Coupled CH₃ and CD₃ tops in dimethylphosphine

In dimethylphosphine (SMILES CPC), top 1 is a CH₃ on P and top 2 a CD₃ on P. Let φᵢ be top i's angle from the potential's minimum, right-handed about the bond that points out to it. With pᵢ = −i∂/∂φᵢ, yᵢ = 1 − cos 3φᵢ and sᵢ = sin 3φᵢ, the model on the torus is, in cm⁻¹,

H = 5.63p₁² + 3.07p₂² − 0.47p₁p₂ + 401y₁ + 401y₂ + 37y₁y₂ − 32s₁s₂.

The potential was fitted to MP2/def2-TZVP energies of relaxed structures (rms error 7 cm⁻¹), and the kinetic terms come from the moments of inertia; the rounded numbers define H. Each pᵢ is conserved modulo 3. Let E(σ₁,σ₂) be the lowest level with pᵢ ≡ σᵢ, and bound E(0,0), E(1,0), E(0,1), E(1,1) and E(1,−1) well enough to order them. All claims are about this model, not about experiment.

Bounds, including derived ones and the separated tops' levels, are rounded outwards (lower ones down, upper ones up), unless marked ≈. The percentage comes from the printed numbers.

First separate the tops, using −0.47p₁p₂ ≥ −0.235(p₁² + p₂²), 37y₁y₂ ≥ 0 and −32s₁s₂ ≥ −16(s₁² + s₂²). Then H ≥ h₁ + h₂, with h₁ = 5.395p₁² + 401y₁ − 16s₁² and h₂ = 2.835p₂² + 401y₂ − 16s₂². Plane waves with a bounded tail give their two lowest levels from below: h₁ has 92.233 and 271.339 for σ = 0, and 92.234 and 271.33 for σ = ±1; h₂ has 67.367 and 199.425 for σ = 0, and 67.367 and 199.425 for σ = ±1. The sum of the two tops' lowest levels bounds a sector's lowest level. The smaller sum with one top excited, β, bounds its next level.

sector | separable bound | β
(0,0) | 159.6 | 291.658
(1,0) | 159.601 | 291.659
(0,1) | 159.6 | 291.658
(1,1) | 159.601 | 291.659
(1,−1) | 159.601 | 291.659

Against the upper bound E(0,0) ≤ 170.600633 found below, this is 11.0 too low (6.4% of E(0,0), in 400 ms), whereas the product state closest to the last Ritz vector below gives E(0,0) ≤ 170.6062, 0.0056 higher. Switching on one coupling at a time (uncertified), −0.47p₁p₂ moves the level by −0.065 and leaves a slack of 4.7; 37y₁y₂ moves the level by 0.43 and leaves a slack of 0.43; −32s₁s₂ moves the level by −0.10 and leaves a slack of 5.9.

In waves with pᵢ = σᵢ + 3kᵢ, the diagonal is the kinetic energy plus 839, and the elements for a step in (p₁, p₂) are −219 for ±(3, 0), −219 for ±(0, 3), 17.25 for ±(3, 3) and 1.25 for ±(3, −3). Keep |kᵢ| ≤ M. The Ritz vector's mean and variance, evaluated exactly, go into Temple's inequality with β. In the table it first beats the separable bound at M = 3, where it is 171.964 − 994.64/(291.658 − 171.964) ≈ 163.65 for E(0,0). Differences between sectors are taken before the levels' bounds are rounded.

M | E(0,0) | E(1,0) − E(0,0) | E(0,1) − E(0,0) | E(1,1) − E(1,−1) | time
1 | [−2215, 276] | [−3341, 2495] | [−2967, 2493] | [−4133, 4389] | 9 ms
2 | [112, 186] | [−77, 75] | [−75, 75] | [−82, 82] | 20 ms
3 | [163.6, 172.0] | [−10, 9] | [−10, 9] | [−11, 11] | 40 ms
4 | [170.08, 170.68] | [−0.7, 0.6] | [−0.8, 0.7] | [−0.9, 0.9] | 50 ms
5 | [170.579, 170.603] | [−0.026, 0.025] | [−0.037, 0.026] | [−0.041, 0.041] | 90 ms
6 | [170.60010, 170.60068] | [−0.0004, 0.0008] | [−0.0011, 0.0007] | [−0.0012, 0.0012] | 100 ms
7 | [170.600624, 170.600634] | [0.000200, 0.000218] | [−1.8×10⁻⁵, 1.0×10⁻⁵] | [−1.9×10⁻⁵, 1.9×10⁻⁵] | 200 ms
8 | [170.600632, 170.600633] | [0.00020942, 0.00020959] | [4.1×10⁻⁷, 7.1×10⁻⁷] | [−2.1×10⁻⁷, 2.1×10⁻⁷] | 200 ms
9 | [170.600632, 170.600633] | [0.00020950, 0.00020951] | [6.154×10⁻⁷, 6.174×10⁻⁷] | [−1.5×10⁻⁹, 1.5×10⁻⁹] | 400 ms
10 | [170.600632, 170.600633] | [0.00020950, 0.00020951] | [6.1683×10⁻⁷, 6.1685×10⁻⁷] | [−10×10⁻¹², 6×10⁻¹²] | 400 ms
11 | [170.600632, 170.600633] | [0.00020950, 0.00020951] | [6.1684×10⁻⁷, 6.1685×10⁻⁷] | [−2.032×10⁻¹², −1.983×10⁻¹²] | 400 ms
12 | [170.600632, 170.600633] | [0.00020950, 0.00020951] | [6.1684×10⁻⁷, 6.1685×10⁻⁷] | [−2.0076×10⁻¹², −2.0074×10⁻¹²] | 700 ms

The sign of E(1,0) − E(0,0) is fixed at M = 7, the sign of E(0,1) − E(0,0) is fixed at M = 8 and the sign of E(1,1) − E(1,−1) is fixed at M = 11. The last row's bounds also put E(1,0) − E(0,1) in [0.00020889, 0.00020890] and E(1,1) − E(1,0) in [6.1684×10⁻⁷, 6.1685×10⁻⁷], so the order in dimethylphosphine is E(0,0) < E(0,1) < E(1,0) < E(1,1) < E(1,−1). The splitting E(1,0) − E(0,0) is 6.2806 to 6.2810 MHz. For independent tops the splittings would add; here the mean of E(1,±1) departs from that by an amount in [8.91×10⁻¹³, 8.92×10⁻¹³]. Alone, and uncertified, −0.47p₁p₂ would make E(1,1) − E(1,−1) equal to −3.2×10⁻¹², and −32s₁s₂ to 4.7×10⁻¹⁵.

Gaps and ratios use the printed bounds unless stated. Intermediate decimals and uncertified values are each rounded from full precision. The conclusions use the row M = 12.